A one-dimensional mixture of four Bose gases with contact repulsion

Spinless particles fill an infinite line, with ħ = 1, total density 1 and pair potentials λc δ(x − x′). We bound the ground-state energy per particle, E, at λ = 0.02, 0.1, 1 and 5.

Species | Density | Mass | c with A | c with B | c with C | c with D
A (boson) | 0.2 | 1 | 3 | 1 | 0 | 1
B (boson) | 0.1 | 4 | 1 | 3 | 3 | 2
C (boson) | 0.3 | 1.25 | 0 | 3 | 5 | 2
D (boson) | 0.4 | 1 | 1 | 2 | 2 | 3

Bounds on E and e(γ) are rounded outwards (lower ones down, upper ones up). Gaps come from the printed numbers.

A Lieb–Liniger gas of density n, inverse mass μ and coupling g has the energy density μn³e(γ)/2, with γ = g/(μn). Here e rises from γ at weak coupling to π²/3, and is enclosed from its integral equation, at the unrounded γ. The lowest state of any symmetry is bosonic, so this is a lower bound for any set of species that share μ and g. Split H into such pieces, where the μ's of those that hold a species add to at most its 1/mass, and the g's of those that hold a pair to at most its λc. The pieces' energies add to a lower bound.

λ | Piece | n | μ | g | γ | e(γ) ≥ | Energy
0.02 | BCD | 0.8 | 0.21 | 0.04 | 0.238 | 0.1924 | 0.010343
0.02 | AD | 0.6 | 0.62 | 0.02 | 0.0538 | 0.04866 | 0.003258
0.02 | BC | 0.4 | 0.04 | 0.02 | 1.25 | 0.7557 | 0.000967
0.02 | A | 0.2 | 0.38 | 0.04 | 0.526 | 0.3820 | 0.000581
0.02 | C | 0.3 | 0.55 | 0.04 | 0.242 | 0.1955 | 0.001452
So E ≥ 0.01660. Unused coupling: AB 0.02.
0.1 | BCD | 0.8 | 0.25 | 0.18 | 0.900 | 0.5891 | 0.03770
0.1 | AD | 0.6 | 0.66 | 0.1 | 0.253 | 0.2027 | 0.01445
0.1 | CD | 0.7 | 0.09 | 0.02 | 0.317 | 0.2480 | 0.00383
0.1 | A | 0.2 | 0.34 | 0.2 | 2.94 | 1.336 | 0.00182
0.1 | C | 0.3 | 0.46 | 0.3 | 2.17 | 1.109 | 0.00689
So E ≥ 0.0646. Unused coupling: AB 0.1, BB 0.12, BC 0.12, BD 0.02.
1 | BCD | 0.8 | 0.25 | 0.99 | 4.95 | 1.7605 | 0.1127
1 | AD | 0.6 | 0.37 | 1 | 4.50 | 1.6825 | 0.0672
1 | CD | 0.7 | 0.38 | 1.01 | 3.80 | 1.5416 | 0.1005
1 | A | 0.2 | 0.63 | 2 | 15.9 | 2.6040 | 0.0066
1 | C | 0.3 | 0.17 | 3 | 58.8 | 3.0773 | 0.0071
So E ≥ 0.294. Unused coupling: AB 1, BB 2.01, BC 2.01, BD 1.01.
5 | BCD | 0.8 | 0.25 | 3.9 | 19.5 | 2.711 | 0.1735
5 | AD | 0.6 | 0.2 | 5 | 41.7 | 2.996 | 0.0647
5 | CD | 0.7 | 0.55 | 6.1 | 15.8 | 2.603 | 0.2455
5 | A | 0.2 | 0.8 | 10 | 62.5 | 3.089 | 0.0099
So E ≥ 0.493. Unused coupling: AB 5, BB 11.1, BC 11.1, BD 6.1, CC 15.

From above, a group of species shares one Lieb–Liniger wavefunction, with μ averaged over its particles and g over its pairs. Groups that overlap are independent, and add the mean field λc n n′ for each two of their species. Separate domains divide the line; n is then the density inside one, and its energy is weighted by its share.

λ | Group | Domain (share) | n | μ | g | γ | e(γ) ≤ | Energy
0.02 | A | 1 (1) | 0.2 | 1 | 0.06 | 0.300 | 0.2361 | 0.000944
0.02 | BC | 1 (1) | 0.4 | 0.6625 | 0.0825 | 0.311 | 0.2439 | 0.005171
0.02 | D | 1 (1) | 0.4 | 1 | 0.06 | 0.150 | 0.1269 | 0.004061
Mean field adds 0.008400, so E ≤ 0.01858.
0.1 | A | 1 (1) | 0.2 | 1 | 0.3 | 1.50 | 0.8624 | 0.00345
0.1 | BCD | 1 (1) | 0.8 | 0.83125 | 0.278125 | 0.418 | 0.3147 | 0.06697
Mean field adds 0.01000, so E ≤ 0.0805.
1 | A | 1 (0.43) | 20/43 | 1 | 3 | 6.45 | 1.978 | 0.0428
1 | C | 1 (0.43) | 30/43 | 0.8 | 5 | 8.96 | 2.232 | 0.1304
1 | B | 2 (0.09) | 10/9 | 0.25 | 3 | 10.8 | 2.365 | 0.0365
1 | D | 3 (0.48) | 5/6 | 1 | 3 | 3.60 | 1.499 | 0.2082
So E ≤ 0.418.
5 | A | 1 (0.41) | 20/41 | 1 | 15 | 30.8 | 2.903 | 0.0691
5 | C | 1 (0.41) | 30/41 | 0.8 | 25 | 42.7 | 3.003 | 0.1929
5 | B | 2 (0.08) | 1.25 | 0.25 | 15 | 48.0 | 3.033 | 0.0592
5 | D | 3 (0.51) | 40/51 | 1 | 15 | 19.1 | 2.703 | 0.3325
So E ≤ 0.654.

Method | λ = 0.02 | λ = 0.1 | λ = 1 | λ = 5
E ≥, pieces of one species (0.04 s per λ) | 0.00853 | 0.0317 | 0.107 | 0.142
E ≥, pieces of up to two species (0.09 s) | 0.01574 | 0.0624 | 0.274 | 0.447
E ≥, pieces of up to three species (0.1 s) | 0.01660 | 0.0646 | 0.294 | 0.493
E ≥, pieces of up to four species (0.1 s) | 0.01660 | 0.0646 | 0.294 | 0.493
E ≤, all independent | 0.01874 | 0.0828 | 0.618 | 2.693
E ≤, one group | 0.01911 | 0.0847 | 0.515 | 1.057
E ≤, all apart | 0.03104 | 0.1310 | 0.662 | 1.133
E ≤, best grouping | 0.01858 | 0.0805 | 0.418 | 0.654
best gap/upper bound | 11% | 20% | 30% | 25%